Critical couplings of the well tanh²(r) sech²(r), from Birman–Schwinger traces

In the continuum in three dimensions, H = −∇² − g v(r) (ħ = 1, mass ½), with v(r) = tanh²(r) sech²(r). Bound states with ℓ = 0 appear at couplings g₁ < g₂ < …. Bound the first two from the sums Tₙ = Σⱼ gⱼ⁻ⁿ, then repeat for ℓ = 1 and for ℓ = 2.

Bounds are rounded outwards (lower ones down, upper ones up). Percentages come from the printed numbers.

At zero energy the radial function is f, with f″ + 2f′/r = −g v f and f(0) = 1. It decays when the Jost function D(g) = f(∞) vanishes. Expanding f = Σ(−g)ⁿfₙ gives f₀ = 1 and fₙ₊₁(r) = ∫₀^r s v(s) [1 − s/r] fₙ(s) ds, and these nested integrals were enclosed with piecewise Taylor polynomials in 0.3 s. With D = Σ(−g)ⁿdₙ:

d₁ = ∫ r v dr ≈ 0.3977157
d₂ ≈ 0.02986949, d₃ ≈ 0.0009279530, d₄ ≈ 0.00001570246, d₅ ≈ 1.670061×10⁻⁷

Decimals are shown rounded, and later steps use unrounded values. D is the determinant Π(1 − g/gⱼ) of a positive kernel, so T₁ = d₁, T₂ = d₁T₁ − 2d₂, and so on by Newton's identities:

T₂ ≈ 0.158177799 − 0.059738979 ≈ 0.098438820
T₃ ≈ 0.039150667 − 0.011879566 + 0.0027838589 ≈ 0.030054960
T₄ ≈ 0.0119533302 − 0.0029403173 + 0.0003690615 − 0.0000628098 ≈ 0.0093192646
T₅ ≈ 0.0028946283

Positivity means Tₙ^(−1/n) < g₁ < Tₙ₋₁/Tₙ. By Bonferroni's inequalities, the first zero of D cut off at order n is a lower bound for odd n and an upper one for even n. A validated node count gives 3.21872934 < g₁ < 3.21872935, and brackets give each printed bound's relative error, from the middle of that interval.

n | Tₙ^(−1/n) | Tₙ₋₁/Tₙ | zero at order n
1 | 2.51 (22%) | none | 2.51 (22%)
2 | 3.187 (0.99%) | 4.05 (26%) | 3.37 (4.7%)
3 | 3.2163 (0.075%) | 3.276 (1.8%) | 3.2117 (0.22%)
4 | 3.21850 (0.0071%) | 3.2251 (0.20%) | 3.21898 (0.0078%)
5 | 3.218706 (0.00073%) | 3.21951 (0.024%) | 3.2187236 (0.00018%)

Four traces also define a 2×2 Ritz problem, (T₁ − gT₂)(T₃ − gT₄) = (T₂ − gT₃)², or g² − 53.12598g + 160.7702 = 0. Its roots G₁ ≈ 3.221563 and G₂ ≈ 49.904 give g₁ ≤ 3.2216, 2.2 times closer than T₃/T₄, and g₂ ≤ 50.0. Taking G₂⁻⁴ ≈ 1.61×10⁻⁷ out of T₄ raises that trace's bound from 3.218507 to g₁ ≥ 3.218521, which removes 6.3% of its error. Taking G₁⁻² ≈ 0.096353 out of T₂ gives g₂ ≥ 21.8, which is 13% below the node count's g₂ ≈ 25.125.

For ℓ = 1, the kernel is [1 − (s/r)³]/3:
d₁ = ∫ r v dr/3 ≈ 0.1325719
d₂ ≈ 0.005893207, d₃ ≈ 0.0001305388, d₄ ≈ 1.726459×10⁻⁶
T₂ ≈ 0.017575311 − 0.011786414 ≈ 0.005788897
T₃ ≈ 0.0007674452 − 0.0007812737 + 0.0003916163 ≈ 0.0003777878
T₄ ≈ 0.00005008405 − 0.00003411517 + 0.00001730577 − 6.905834×10⁻⁶ ≈ 0.00002636882
Then g² − 131.8977g + 1670.171 = 0, so 13.955 ≤ g₁ ≤ 14.19 and, from T₂, 34.8 ≤ g₂ ≤ 117.8.

For ℓ = 2, the kernel is [1 − (s/r)⁵]/5:
d₁ = ∫ r v dr/5 ≈ 0.07954315
d₂ ≈ 0.002476603, d₃ ≈ 0.00004196245, d₄ ≈ 4.488636×10⁻⁷
T₂ ≈ 0.006327112 − 0.004953207 ≈ 0.001373905
T₃ ≈ 0.00010928476 − 0.00019699682 + 0.00012588735 ≈ 0.00003817529
T₄ ≈ 3.036583×10⁻⁶ − 3.402619×10⁻⁶ + 3.337825×10⁻⁶ − 1.795454×10⁻⁶ ≈ 1.176335×10⁻⁶
Then g² − 258.9102g + 7234.390 = 0, so 30.36 ≤ g₁ ≤ 31.9 and, from T₃, 51.6 ≤ g₂ ≤ 228.

In these two cases node counts give g₁ ≈ 13.990 and 30.658, and g₂ ≈ 44.905 and 70.646, so g₂/g₁ goes from 7.81 to 3.21 and 2.30. Bargmann's 1/T₁ now falls short of g₁ by 46% and 59%, and T₂^(−1/2) by 6.1% and 12%. These intervals don't order the second ℓ = 0 level and the first ℓ = 2 level, which the node count puts at g ≈ 25.125 and 30.658.